An organic radical with 10 nuclei, in a field

An electron spin 1/2 has H = 200 Sᶻ + Σ A S·I (model values, MHz) with 4 × ¹³C (I = 1/2, A = 40), 4 × ¹⁴N (I = 1, A = 10) and 2 × ¹H (I = 1/2, A = 4). Bound the lowest energy E at M = Sᶻ + Σ Iᶻ = −7/2, 1/2 and 5/2.

Bounds are rounded outwards (lower ones down, upper ones up), and the pieces' minima and the coefficients in Hψ/ψ are rounded down. Gains and percentages come from the printed bounds.

A star of bonds has no sign problem, so by Perron–Frobenius each group's total spin K is maximal in the lowest state, K = (2, 4, 1). Give each a piece A S·K + βSᶻ − μm, with m = Sᶻ + Kᶻ. These sum to H − μM if Σβ = 200 + 2μ, and then E ≥ μM + the sum of their minima. Their lower Breit–Rabi levels are −A/4 − μm − ½√(A²(K+½)² + 2Aβm + β²), or AK/2 ± β/2 − μm in the stretched states m = ±(K+½). With μ = 0, β = (149, 38, 13) gives E ≥ −121.894 − 41.644 − 9.016 = −172.554 at every M.

Barta's bound is E ≥ min Hψ/ψ for any ψ > 0, with the off-diagonal elements made negative. View a group as 2K qubits with n up, and take ψ = Π zⁿ. To the diagonal energy, flip-flops add −Σ|A|z(2K − n)/2 with the electron up, and −Σ|A|n/(2z) with it down.

M = −7/2. The basis state Sᶻ = −1/2, Kᶻ = (2, −4, −1) gives E ≤ −(200 + 40×2 − 10×4 − 4×1)/2 = −118. With μ = −13.6 the minima are:
  A = 40, β = 132, at m = 1/2: −10 + 6.8 − ½√(100² + 5280 + 132²) ≥ −93.622
  A = 10, β = 49.7, at m = −9/2 (stretched): 20 − 24.85 − 61.2 ≥ −66.050
  A = 4, β = −8.9, at m = −3/2 (stretched): 2 + 4.45 − 20.4 ≥ −13.950
So E ≥ −93.622 − 66.050 − 13.950 + 47.6 = −126.022. With z = (2.39, 0.214, 1), Hψ/ψ is at least:
  electron up, Σn = 3: −165.76 + 67.8n₁ + 6.07n₂ + 4n₃, least at (0, 1, 2): −151.69
  electron down, Σn = 4: −38 − 28.369n₁ − 28.365n₂ − 4n₃, least at (4, 0, 0): −151.476
So E ≥ −151.69 by Barta. Diagonalizing 21 states certifies [−125.8378, −125.8377], with ⟨Kᶻ⟩ ≈ (1.89, −3.93, −1.00).

M = 1/2. The basis state Sᶻ = −1/2, Kᶻ = (2, 0, −1) gives E ≤ −(200 + 40×2 − 4×1)/2 = −138. With μ = −5 the minima are:
  A = 40, β = 92, at m = 3/2: −10 + 7.5 − ½√(100² + 11040 + 92²) ≥ −88.384
  A = 10, β = 96, at m = −3/2: −2.5 − 7.5 − ½√(45² − 2880 + 96²) ≥ −55.720
  A = 4, β = 2, at m = −3/2 (stretched): 2 − 1 − 7.5 ≥ −6.500
So E ≥ −88.384 − 55.720 − 6.500 − 2.5 = −153.104. With z = (2.5, 2.9, 1), Hψ/ψ is at least:
  electron up, Σn = 7: −282 + 70n₁ + 19.5n₂ + 4n₃, least at (0, 5, 2): −176.5
  electron down, Σn = 8: −38 − 28n₁ − 6.725n₂ − 4n₃, least at (4, 4, 0): −176.9
So E ≥ −176.9 by Barta. Diagonalizing 30 states certifies [−146.859, −146.858], with ⟨Kᶻ⟩ ≈ (1.88, 0.06, −0.99).

M = 5/2. The basis state Sᶻ = −1/2, Kᶻ = (2, 2, −1) gives E ≤ −(200 + 40×2 + 10×2 − 4×1)/2 = −148. With μ = −4 the minima are:
  A = 40, β = 108, at m = 3/2: −10 + 6 − ½√(100² + 12960 + 108²) ≥ −97.038
  A = 10, β = 80, at m = 1/2: −2.5 + 2 − ½√(45² + 800 + 80²) ≥ −48.524
  A = 4, β = 4, at m = −3/2 (stretched): 2 − 2 − 6 ≥ −6.000
So E ≥ −97.038 − 48.524 − 6.000 − 10 = −161.562. With z = (2.8, 6.9, 1), Hψ/ψ is at least:
  electron up, Σn = 9: −466 + 76n₁ + 39.5n₂ + 4n₃, least at (0, 7, 2): −181.5
  electron down, Σn = 10: −38 − 27.143n₁ − 5.725n₂ − 4n₃, least at (4, 6, 0): −180.922
So E ≥ −181.5 by Barta. Diagonalizing 26 states certifies [−155.755, −155.754], with ⟨Kᶻ⟩ ≈ (1.93, 2.03, −0.99).

Each bound's distance from the upper end of E's enclosure, relative to that end's gain below the basis state. The last two bounds optimize a log ψ that is quadratic in the n's:
M | gain | pieces | Barta | quadratic, lower | quadratic, upper
−7/2 | 7.8377 | 2.4% | 330% | −125.853 (0.20%) | −125.8350 (0.034%)
1/2 | 8.858 | 71% | 339% | −149.25 (27%) | −146.828 (0.34%)
5/2 | 7.754 | 75% | 332% | −157.50 (23%) | −155.743 (0.14%)